The spinless Salpeter equation for a particle of mass 1 in the soft-core Coulomb potential

In the continuum in three dimensions (ħ = c = 1), H = √(p² + 1) + V(r), with V = −2/√(r² + 4). Bound the lowest level E for ℓ = 0, 1 and 3. Gaps are relative to the binding energy below 1.

Bounds are rounded outwards (lower ones down, upper ones up). Gaps and other percentages come from the printed numbers.

Two local substitutes for the root give lower bounds. One is Herbst's inequality, which in the sector ℓ is |p| ≥ C/r with C = 2Γ(ℓ/2 + 1)²/Γ(ℓ/2 + ½)². It's applied after √(p² + 1) ≥ s|p| + √(1 − s²) for any s in [0, 1]. The other uses that the square root is operator monotone: for any φ(r), 1 + p² ≥ M = 1 + φ′ + (2ℓ + 2)φ/r − φ², so H ≥ V + √M if M ≥ 0. From above, the root lies below each tangent (1 + p² + μ²)/(2μ), which gives a Schrödinger operator, and Ritz's method can take it exactly in momentum space. All bounds are proved in interval arithmetic. Brackets show the gap to the best bound on the other side.

For ℓ = 0, where the binding energy is about 0.522 (uncertified):
- With C = 2/π and s = 0.46, V + 0.46C/r ≥ −0.6138, with its minimum at r ≈ 1.2, and the mass adds about 0.8879, so E ≥ 0.274 (39%).
- φ = 0.82r/√(4 + r²) gives M = 1 + 2.46/√(4 + r²) − 0.6724r²/(4 + r²) − 0.82r²/(4 + r²)^(3/2) and E ≥ 0.4711 (1.3%), tightest at r ≈ 2.2.
- φ = 0.66r/√(4 + r²) + 1.592r/(25 + r²) gives M = 1 + 1.98/√(4 + r²) − 0.4356r²/(4 + r²) + 4.776/(25 + r²) − 0.66r²/(4 + r²)^(3/2) − 2.10144r²/((25 + r²)√(4 + r²)) − 5.718464r²/(25 + r²)² and E ≥ 0.4760 (0.39%), tightest at r ≈ 1.1 and 3.1.
- The best φ solves a Klein–Gordon problem: a validated node count shows 1 + p² ≥ max(0.4766 − V, 0)², so E ≥ 0.4766 (0.28%).
- The nonrelativistic tangent μ = 1 adds 1 to the level of p²/2 + V, at most −0.49999, so E ≤ 0.5001 (4.5%).
- The tangent μ = 1.17 adds about 1.01235 to the level of p²/2.34 + V, at most −0.52501, so E ≤ 0.4874 (2.1%).
- The radial function e^(−0.65r) has ⟨V⟩ ≈ −0.68684 and ⟨p²⟩ = 0.4225, so Jensen's inequality would put its kinetic term below 1.19269. Its momentum density, ∝ p²/(p² + 0.4225)⁴, gives about 1.17320, so E ≤ 0.4864 (1.9%).
- Polynomials of 4, 6 and 8 terms times e^(−1.2r) give E ≤ 0.478103, 0.478054 and 0.478054 (1.5 s).
So 0.4766 ≤ E ≤ 0.478054, a gap of 0.28%. The last Ritz step gained under 0.1% of that.

For ℓ = 1, where the binding energy is about 0.325 (uncertified):
- With C = π/2 and s = 0.56, V + 0.56C/r ≥ −0.2739, with its minimum at r ≈ 2.3, and the mass adds about 0.8285, so E ≥ 0.554 (37%).
- φ = 0.74r/√(4 + r²) gives M = 1 + 3.7/√(4 + r²) − 0.5476r²/(4 + r²) − 0.74r²/(4 + r²)^(3/2) and E ≥ 0.6717 (0.93%), tightest at r ≈ 2.6.
- φ = 0.67r/√(4 + r²) + 0.685r/(25 + r²) gives M = 1 + 3.35/√(4 + r²) − 0.4489r²/(4 + r²) + 3.425/(25 + r²) − 0.67r²/(4 + r²)^(3/2) − 0.9179r²/((25 + r²)√(4 + r²)) − 1.839225r²/(25 + r²)² and E ≥ 0.6735 (0.38%), tightest at r ≈ 1.9 and 3.9.
- The best φ gives E ≥ 0.67398 (0.23%).
- The nonrelativistic tangent μ = 1 adds 1 to the level of p²/2 + V, at most −0.302799, so E ≤ 0.69721 (7.1%).
- The tangent μ = 1.19 adds about 1.015168 to the level of p²/2.38 + V, at most −0.332444, so E ≤ 0.68273 (2.7%).
- The radial function r e^(−0.67r) has ⟨V⟩ ≈ −0.514587 and ⟨p²⟩ = 0.4489, so Jensen's inequality would put its kinetic term below 1.203703. Its momentum density, ∝ p⁴/(p² + 0.4489)⁶, gives about 1.191284, so E ≤ 0.67670 (0.84%).
- Polynomials of 4, 6 and 8 terms times r e^(−1.2r) give E ≤ 0.6750127, 0.6747276 and 0.6747238 (1.8 s).
So 0.67398 ≤ E ≤ 0.6747238, a gap of 0.23%. The last Ritz step gained 0.51% of that.

For ℓ = 3, where the binding energy is about 0.124 (uncertified):
- With C = 9π/8 and s = 0.49, V + 0.49C/r ≥ −0.0277, with its minimum at r ≈ 6.3, and the mass adds about 0.8717, so E ≥ 0.844 (26%).
- φ = 0.49 gives M = 3.92/r + 0.7599 and E ≥ 0.8709 (3.9%), tightest at r ≈ 4.6.
- φ = 0.477 + 0.9/(20 + r) gives M = 3.816/r + 0.772471 + 7.2/(r(20 + r)) − 0.8586/(20 + r) − 1.71/(20 + r)² and E ≥ 0.87487 (0.73%), tightest at r ≈ 6.9.
- The best φ gives E ≥ 0.875680 (0.075%).
- The nonrelativistic tangent μ = 1 adds 1 to the level of p²/2 + V, at most −0.1160243, so E ≤ 0.883976 (6.7%).
- The tangent μ = 1.12 adds about 1.0064286 to the level of p²/2.24 + V, at most −0.1280271, so E ≤ 0.878402 (2.2%).
- The radial function r³ e^(−0.51r) has ⟨V⟩ ≈ −0.2438349 and ⟨p²⟩ = 0.2601, so Jensen's inequality would put its kinetic term below 1.1225418. Its momentum density, ∝ p⁸/(p² + 0.2601)¹⁰, gives about 1.1196236, so E ≤ 0.875789 (0.088%).
- Polynomials of 4, 6 and 8 terms times r³ e^(−0.8r) give E ≤ 0.8760357, 0.8757790 and 0.8757728 (2.0 s).
So 0.875680 ≤ E ≤ 0.8757728, a gap of 0.075%. The last Ritz step gained 6.7% of that.

The step from ℓ = 0 to ℓ = 1 is therefore between 0.1959 and 0.1982.